Bounds without integrals for a well between two plateaus

(a) A particle on the line has H = −d²/dx² + V with V = −(1/2) tanh⁴x − 2 tanh³x + 12 tanh²x (ħ²/2m = 1). E₀ is its lowest energy. Enclose E₀ between the extremes of local energies.
(b) As in (a), with V = −(1/2) tanh⁴x − 2 tanh³x + 36 tanh²x.
(c) As in (a), with V = −(1/2) tanh⁴x − 2 tanh³x + 60 tanh²x.

Bounds are rounded outwards (lower ones down, upper ones up). Gaps and percentages come from the rounded numbers as printed.

(a) Put t = tanh x ∈ (−1, 1), so that t′ = 1 − t² and V = −t⁴/2 − 2t³ + 12t², which tends to 27/2 on the left and 19/2 on the right.

The positive function φ = exp(−∫W dx) has the local energy U = Hφ/φ = V + W′ − W². Barta's inequality gives E₀ ≥ inf U. If φ has finite energy, its energy is an average of U, so E₀ ≤ sup U too.

With W = bt³ + at, U = −b²t⁶ − (2ab + 3b + 1/2)t⁴ − 2t³ + (−a² − a + 3b + 12)t² + a, and inf U is largest near a = 2.80 and b = −0.258. For W = 14t/5 − 2t³/5,
  W′ = 6t⁴/5 − 4t² + 14/5 and W² = 4t⁶/25 − 56t⁴/25 + 196t²/25
  U = −4t⁶/25 + 147t⁴/50 − 2t³ + 4t²/25 + 14/5
  U − 11/4 = −4t⁶/25 + 147t⁴/50 − 2t³ + 4t²/25 + 1/20 = (t − 1/2)²[(t + 1/6)²[(1 − t)(4t/25 + 4/15) + 389/150] + (451/3825 − 61t/675)] + (2/17)(t − 3/40)² ≥ 0
so E₀ ≥ 11/4 = 2.75.

The same form can make sup U small instead. For W = t³/6 + 19t/6,
  W′ = −t⁴/2 − 8t²/3 + 19/6 and W² = t⁶/36 + 19t⁴/18 + 361t²/36
  U = −t⁶/36 − 37t⁴/18 − 2t³ − 25t²/36 + 19/6
  19/6 − U = t⁶/36 + 37t⁴/18 + 2t³ + 25t²/36 = (36/25)t²(t + 25/36)² + t⁶/36 + 277t⁴/450 ≥ 0
so E₀ ≤ 19/6 < 3.17. Here W runs from −10/3 to 10/3, so φ decays at both ends.

So 2.75 ≤ E₀ ≤ 3.17, a gap of 14% of the zero-point energy. Numerically (uncertified) E₀ ≈ 2.959. On the same scale the lower bound misses it by 7.1%, and the upper by 7.1%.

(b) Put t = tanh x ∈ (−1, 1), so that t′ = 1 − t² and V = −t⁴/2 − 2t³ + 36t², which tends to 75/2 on the left and 67/2 on the right.

With W = bt³ + at, U = −b²t⁶ − (2ab + 3b + 1/2)t⁴ − 2t³ + (−a² − a + 3b + 36)t² + a, and inf U is largest near a = 5.43 and b = −0.192. For W = 163t/30 − t³/5,
  W′ = 3t⁴/5 − 181t²/30 + 163/30 and W² = t⁶/25 − 163t⁴/75 + 26569t²/900
  U = −t⁶/25 + 341t⁴/150 − 2t³ + 401t²/900 + 163/30
  U − 163/30 = −t⁶/25 + 341t⁴/150 − 2t³ + 401t²/900 = t²(t − 1/2)²[(1 − t)(t/25 + 2/25) + 49/300] + 2t²(t − 131/300)² + 101t²/30000 ≥ 0
so E₀ ≥ 163/30 > 5.433.

The same form can make sup U small instead. For W = t³/5 + 28t/5,
  W′ = −3t⁴/5 − 5t² + 28/5 and W² = t⁶/25 + 56t⁴/25 + 784t²/25
  U = −t⁶/25 − 167t⁴/50 − 2t³ − 9t²/25 + 28/5
  28/5 − U = t⁶/25 + 167t⁴/50 + 2t³ + 9t²/25 = (25/9)t²(t + 9/25)² + t⁶/25 + 253t⁴/450 ≥ 0
so E₀ ≤ 28/5 = 5.6. Here W runs from −29/5 to 29/5, so φ decays at both ends.

So 5.433 ≤ E₀ ≤ 5.600, a gap of 3.0% of the zero-point energy. Numerically (uncertified) E₀ ≈ 5.5100. On the same scale the lower bound misses it by 1.4%, and the upper by 1.6%.

(c) Put t = tanh x ∈ (−1, 1), so that t′ = 1 − t² and V = −t⁴/2 − 2t³ + 60t², which tends to 123/2 on the left and 115/2 on the right.

With W = bt³ + at, U = −b²t⁶ − (2ab + 3b + 1/2)t⁴ − 2t³ + (−a² − a + 3b + 60)t² + a, and inf U is largest near a = 7.20 and b = −0.167. For W = 36t/5 − t³/5,
  W′ = 3t⁴/5 − 39t²/5 + 36/5 and W² = t⁶/25 − 72t⁴/25 + 1296t²/25
  U = −t⁶/25 + 149t⁴/50 − 2t³ + 9t²/25 + 36/5
  U − 36/5 = −t⁶/25 + 149t⁴/50 − 2t³ + 9t²/25 = (25/9)t²(t − 9/25)² + (1/25)t⁴(t + 1)(1 − t) + 73t⁴/450 ≥ 0
so E₀ ≥ 36/5 = 7.2.

The same form can make sup U small instead. For W = 5t³/64 + 117t/16,
  W′ = −15t⁴/64 − 453t²/64 + 117/16 and W² = 25t⁶/4096 + 585t⁴/512 + 13689t²/256
  U = −25t⁶/4096 − 961t⁴/512 − 2t³ − 141t²/256 + 117/16
  117/16 − U = 25t⁶/4096 + 961t⁴/512 + 2t³ + 141t²/256 = (256/141)t²(t + 141/256)² + 25t⁶/4096 + 4429t⁴/72192 ≥ 0
so E₀ ≤ 117/16 < 7.313. Here W runs from −473/64 to 473/64, so φ decays at both ends.

So 7.200 ≤ E₀ ≤ 7.313, a gap of 1.6% of the zero-point energy. Numerically (uncertified) E₀ ≈ 7.2559. On the same scale the lower bound misses it by 0.77%, and the upper by 0.79%.